The hyperfine ground state of an organic triplet with 15 nuclei

A spin 1, S₁, has H = Σ A S₁·I (model values, MHz) with 2 × ¹⁴N (I = 1, A = 20), 4 × ¹⁴N (I = 1, A = 12), 4 × ¹³C (I = 1/2, A = 6), 1 × ¹H (I = 1/2, A = 5), 1 × ¹H (I = 1/2, A = 1), 1 × ¹H (I = 1/2, A = −4) and 2 × ¹³C (I = 1/2, A = −30). Bound the lowest energy E₀.

Bounds are rounded outwards (lower ones down, upper ones up), term by term in the sums for δ. Errors come from the printed bounds.

E₀ is at least the sum of the minima of H's parts, and for spins a ≤ b a dot product lies between −a(b+1) and ab. Nucleus by nucleus, E₀ ≥ −2×20×1×(1 + 1) − 4×12×1×(1 + 1) − 4×6×(1/2)×(1 + 1) − 5×(1/2)×(1 + 1) − 1×(1/2)×(1 + 1) − 4×1×(1/2) − 2×30×1×(1/2) = −238.

Call the groups' total spins S₂ to S₈. A star of bonds has no sign problem, so by Perron–Frobenius the ground state has each at its largest size, K = 2×1 = 2 for S₂, 4×1 = 4 for S₃, 4×1/2 = 2 for S₄, 1/2 for S₅, 1/2 for S₆, 1/2 for S₇ and 2×1/2 = 1 for S₈. Lieb–Mattis gives its total spin, S = |2 + 4 + 2 + 1/2 + 1/2 − 1/2 − 1 − 1| = 13/2. The collinear state gives E₀ ≤ −1×(20×2 + 12×4 + 6×2 + 5×1/2 + 1×1/2 + 4×1/2 + 30×1) = −135, and group by group E₀ ≥ −20×1×(2 + 1) − 12×1×(4 + 1) − 6×1×(2 + 1) − 5×(1/2)×(1 + 1) − 1×(1/2)×(1 + 1) − 4×1×(1/2) − 30×1×1 = −176.

Slice the couplings into nested layers, each with one coupling to a sum of spins S(…):
  8 S₁·S₂ ≥ −8×1×(2 + 1) = −24
  6 S₁·S(2,3) ≥ −6×1×(6 + 1) = −42
  S₁·S(2,3,4) ≥ −1×1×(8 + 1) = −9
  4 S₁·S(2,3,4,5) ≥ −4×1×(17/2 + 1) = −38
  S₁·S(2…6) ≥ −1×1×(9 + 1) = −10
  −4 S₁·S₇ ≥ −4×1×(1/2) = −2
  −30 S₁·S₈ ≥ −30×1×1 = −30
So E₀ ≥ −155.

The negative couplings give at least −32, and the positive ones can be treated better. Split S₁ into 2 spins 1/2, and minimize each alone. For spin 1/2 and A > 0 the ground state has every group up and the central spin down, mixed with single flip-flops. Its energy is −ΣAK/2 − δ, where the secular equation reads δ = Σ A²K/(2ΣAK + 2δ − A). Here 2ΣAK = 206 and A²K = 20²×2 = 800, 12²×4 = 576, 6²×2 = 72, 5²×1/2 = 12.5, 1²×1/2 = 0.5. The right side falls with δ, so upper and lower bounds alternate, starting from half the largest A:
  δ ≤ 10 gives δ ≥ 800/206 + 576/214 + 72/220 + 12.5/221 + 0.5/225 ≥ 3.883 + 2.691 + 0.327 + 0.056 + 0.002 = 6.959
  δ ≥ 6.959 gives δ ≤ 800/199.918 + 576/207.918 + 72/213.918 + 12.5/214.918 + 0.5/218.918 ≤ 4.002 + 2.771 + 0.337 + 0.059 + 0.003 = 7.172
  δ ≤ 7.172 gives δ ≥ 800/200.344 + 576/208.344 + 72/214.344 + 12.5/215.344 + 0.5/219.344 ≥ 3.9931 + 2.7646 + 0.3359 + 0.058 + 0.0022 = 7.1538
  δ ≥ 7.1538 gives δ ≤ 800/200.3076 + 576/208.3076 + 72/214.3076 + 12.5/215.3076 + 0.5/219.3076 ≤ 3.9939 + 2.7652 + 0.336 + 0.0581 + 0.0023 = 7.1555
So E₀ ≥ −32 − 2×(206/4 + 7.1555) = −149.311.

From above, couple spins of sizes a and b to c (a ⊗ b → c), step by step. In a coupled state Sᵢ acts as gᵢS(X) (projection theorem), with g = 1 at first. Joining X to Y adds the energy G times the product S(X)·S(Y), where G = Σ A gᵢgⱼ over the bonds between them:
  Align S(1,8) to 2: g = 1/2, inner bonds −30×1 = −30.
  Align S(2,3,4) to 8: g = 1/4 for spin 2 and 1/2 for spin 4.
  S(1,8) with S(2,3,4), 2 ⊗ 8 → 6: product (42 − 6 − 72)/2 = −18, G = 20×(1/4)×(1/2) + 12×(1/2)×(1/2) + 6×(1/4)×(1/2) = 6.25, energy −112.5; g scales by (6 − 18)/42 = −2/7 and 9/7.
  S(1,2,3,4,8) with S₅, 6 ⊗ 1/2 → 13/2: product (48.75 − 42 − 0.75)/2 = 3, G = 5×(−1/7) = −5/7, energy −15/7; g scales by (42 + 3)/48.75 = 12/13 and 1/13.
  S(1…5,8) with S₇, 13/2 ⊗ 1/2 → 6: product (42 − 48.75 − 0.75)/2 = −3.75, G = −4×(−12/91) = 48/91, energy −180/91; g scales by (48.75 − 3.75)/42 = 15/14 and −1/14.
  S(1…5,7,8) with S₆, 6 ⊗ 1/2 → 13/2: product (48.75 − 42 − 0.75)/2 = 3, G = 1×(−90/637) = −90/637, energy −270/637.
So E₀ ≤ −30 − 112.5 − 15/7 − 180/91 − 270/637 < −147.04, with S = 13/2.

Diagonalizing 388 states certifies −148.93 ≤ E₀ ≤ −148.92 MHz. Measured from the upper end, and relative to the 13.92 that it gains below the collinear state, the errors are 640% for nuclei, 195% for groups, 44% for layers, 2.8% for δ and 14% for the coupled state. At total Sᶻ = 13/2, ⟨Sᶻ⟩ ≈ −0.838 for S₁, 1.842 for S₂, 3.821 for S₃, 1.962 for S₄, 0.492 for S₅, 0.499 for S₆, −0.430 for S₇ and −0.848 for S₈.